Classical Heisenberg spins on the hexagonal lattice of chains, with J₁, J₂, J₃, J₄ and J₆

The infinite hexagonal lattice of chains consists of the integer points (x, y, z), with metric R² = 3x² + 3xy + 3y² + 2z². Each site has a classical unit vector S in three dimensions, and H = Σ J Sᵢ·Sⱼ, counting each pair once, with couplings labelled by symmetry class.

class | R² | example | pairs per site
1 | 2 | (0,0,0) to (0,0,1) | 1
2 | 3 | (0,0,0) to (1,0,0) | 3
3 | 5 | (0,0,0) to (1,0,1) | 6
4 | 8 | (0,0,0) to (0,0,2) | 1
6 | 11 | (0,0,0) to (1,0,2), Δz = ±2 | 6

Bound the ground-state energy per site, E₀, for (J₁, J₂, J₃, J₄, J₆) = (−6, 1, 1, 5, 6), (4, −2, −4, 3, −2), (−1, 1, −1, −1, −1) and (−8, 6, 7, 7, −2).

Decimal bounds are rounded outwards (lower ones down, upper ones up). Gaps come from the printed bounds.

The Luttinger–Tisza method relaxes |S| = 1 on every site to ⟨|S|²⟩ = 1 on average. The energy is then a quadratic form in Fourier modes, so E₀ ≥ min λ(k), where λ is Λ = ½ Σ J e^(ik·r), summed over the separations r. Here k·r = ux + vy + wz.
Λ = J₁ cos w + J₂(cos u + cos(u−v) + cos v) + 2J₃(cos u cos w + cos u cos v cos w + sin u sin v cos w + cos v cos w) + J₄ cos 2w + 2J₆(cos u cos 2w + cos u cos v cos 2w + sin u sin v cos 2w + cos v cos 2w)

Symmetric points of the zone give:
k₁ = (0°, 0°, 0°): J₁ + 3J₂ + 6J₃ + J₄ + 6J₆
k₂ = (180°, 0°, 0°): J₁ − J₂ − 2J₃ + J₄ − 2J₆
k₃ = (0°, 0°, 180°): 3J₂ + J₄ + 6J₆ − J₁ − 6J₃
k₄ = (120°, −120°, 0°): (2J₁ − 3J₂ − 6J₃ + 2J₄ − 6J₆)/2
k₅ = (180°, 0°, 180°): 2J₃ + J₄ − J₁ − J₂ − 2J₆
k₆ = (−120°, 120°, 180°): (6J₃ + 2J₄ − 2J₁ − 3J₂ − 6J₆)/2

For (−6, 1, 1, 5, 6), in terms of each class's mean C = ⟨Sᵢ·Sⱼ⟩, the energy per site is E = −6C₁ + 3C₂ + 6C₃ + 5C₄ + 36C₆ ≥ −56. A squared sum of the spins a, b, c, … of a cluster is never negative, and averaging it over the cluster's symmetry images constrains these means. Brackets give the classes of its pairs. Elaborate squares can do better than simple ones, but are listed only where they match the best bound from λ.
On the triangle a (0,0,0), b (0,1,0), c (1,0,2) [ab in class 2; ac, bc in 6], ⟨|a + b + 2c|²⟩ = 6 + 2C₂ + 8C₆, so L₁ = 3 + C₂ + 4C₆ ≥ 0.
On the rectangle a (0,0,0), b (1,0,0), c (0,0,1), d (1,0,1) [ac, bd in 1; ab, cd in 2; ad, bc in 3], ⟨|a − b − c + d|²⟩ = 4 − 4C₁ − 4C₂ + 4C₃, so L₂ = 1 − C₁ − C₂ + C₃ ≥ 0. So E + 38 = 9L₁ + 6L₂ + 5(1 + C₄) ≥ 0.
In floating point, λ = 44, −16, 44, −47/2, 0, −11/2 at the symmetric points. A numerical search suggests the line k = (0, 180° + 2q, −q). Along it, with t = cos q, λ = −96t⁴ − 8t³ + 126t² − 38, which is least at t = 0. The least found is −38, at k = (0°, 0°, 90°).
Coplanar spins at azimuth k·r on the site at r, with k = (0°, 0°, 90°), all at polar angle 90° (as whenever none is given), have C = (0, 1, 0, −1, −1) and E = −38. So E₀ = −38. Relative to the size of the upper bound, the gaps were 47% (bonds) and 0 (squares). The lower bound used only ⟨|S|²⟩ = 1, so it holds for every mode. The uniform mode has eigenvalue 44, so at magnetization M, E ≥ −38 + 82M², and a field h ≥ 164, which adds −hM, saturates the spins.

For (4, −2, −4, 3, −2), E = 4C₁ − 6C₂ − 24C₃ + 3C₄ − 12C₆ ≥ −49.
On (0,0,0), (1,0,0), (0,0,1) [ac in 1; ab in 2; bc in 3], ⟨|a − 2b + c|²⟩ = 6 + 2C₁ − 4C₂ − 4C₃, so L₃ = 3 + C₁ − 2C₂ − 2C₃ ≥ 0.
On (0,0,0), (1,0,1), (0,0,2) [ab, bc in 3; ac in 4], ⟨|2b − a − c|²⟩ = 6 − 8C₃ + 2C₄, so L₄ = 3 − 4C₃ + C₄ ≥ 0.
On the sites of L₁, ⟨|a + b − 2c|²⟩ = 6 + 2C₂ − 8C₆, so L₅ = 3 + C₂ − 4C₆ ≥ 0. So E + 35 = 4L₃ + 3L₄ + 2L₅ + 4(1 − C₃) + 4(1 − C₆) ≥ 0.
Here λ = −35, 21, 5, 28, −3, −4 at the symmetric points. The least found is −35, at k₁.
Collinear spins with k = (0°, 0°, 0°) have C = (1, 1, 1, 1, 1) and E = −35. So E₀ = −35. The gaps were 40% (bonds) and 0 (squares).

For (−1, 1, −1, −1, −1), E = −C₁ + 3C₂ − 6C₃ − C₄ − 6C₆ ≥ −17.
On (0,0,0), (0,1,0), (1,0,1) [ab in 2; ac, bc in 3], ⟨|a + b − 2c|²⟩ = 6 + 2C₂ − 8C₃, so L₆ = 3 + C₂ − 4C₃ ≥ 0. So E + 11 = (3/2)L₅ + (3/2)L₆ + (1 − C₁) + (1 − C₄) ≥ 0.
Here λ = −11, 1, 3, 5/2, −1, −3/2 at the symmetric points. The least found is −11, at k₁.
Collinear spins with k = (0°, 0°, 0°) have C = (1, 1, 1, 1, 1) and E = −11. So E₀ = −11. The gaps were 55% (bonds) and 0 (squares).

For (−8, 6, 7, 7, −2), E = −8C₁ + 18C₂ + 42C₃ + 7C₄ − 12C₆ ≥ −87.
On the tetrahedron a (1,0,0), b (0,1,0), c (0,0,1), d (0,0,2) [cd in 1; ab in 2; ac, bc in 3; ad, bd in 6], L₇ = ⟨|a + b + 2c − d|²⟩ = 7 − 4C₁ + 2C₂ + 8C₃ − 4C₆ ≥ 0.
On (0,0,0), (0,0,1), (0,0,2) [ab, bc in 1; ac in 4], ⟨|2b − a − c|²⟩ = 6 − 8C₁ + 2C₄, so L₈ = 3 − 4C₁ + C₄ ≥ 0.
On a (0,0,0), b (1,0,0), c (0,1,0), d (0,0,2), e (1,0,2), f (0,1,2) [ab, ac, bc, de, df, ef in 2; ad, be, cf in 4; ae, af, bd, bf, cd, ce in 6], ⟨|d + e + f − a − b − c|²⟩ = 6 + 12C₂ − 6C₄ − 12C₆, so L₉ = 1 + 2C₂ − C₄ − 2C₆ ≥ 0.
On the tetrahedron a (0,0,−1), b (1,0,0), c (0,1,0), d (0,0,1) [bc in 2; ab, ac, bd, cd in 3; ad in 4], ⟨|a + b + c + d|²⟩ = 4 + 2C₂ + 8C₃ + 2C₄, so L₁₀ = 2 + C₂ + 4C₃ + C₄ ≥ 0.
On the sites of L₇, ⟨|a + b + c − d|²⟩ = 4 − 2C₁ + 2C₂ + 4C₃ − 4C₆, so L₁₁ = 2 − C₁ + C₂ + 2C₃ − 2C₆ ≥ 0. So E + 123/4 = (3/20)L₇ + (6/5)L₈ + (31/10)L₉ + (89/10)L₁₀ + (13/5)L₁₁ ≥ 0.
Here λ = 47, −17, −21, −25, 27, 33 at the symmetric points. The least found is −30.0865, at k = (120°, −120°, 56.1°). A grid of N steps along each reciprocal period misses at most B(2π/N)²/8, where B sums bounds on Λ's second derivatives in those phases. With B = 222, the grids N = 8, 64, 8192 (refined only where needed, in interval arithmetic) have the least λ = −28.1421, −30.0614, −30.0865, and so prove E₀ ≥ −45.3, −30.33, −30.0866, in 0.1 s.
Coplanar spins with k = (120°, −120°, 56.1°) have C = (0.557745, −1/2, −0.278873, −0.377841, 0.188920) and E ≤ −30.0865. So −30.0866 ≤ E₀ ≤ −30.0865. The gaps were 189% (bonds), 2.2% (squares) and 0.00033% (Luttinger–Tisza, all from the grid and rounding).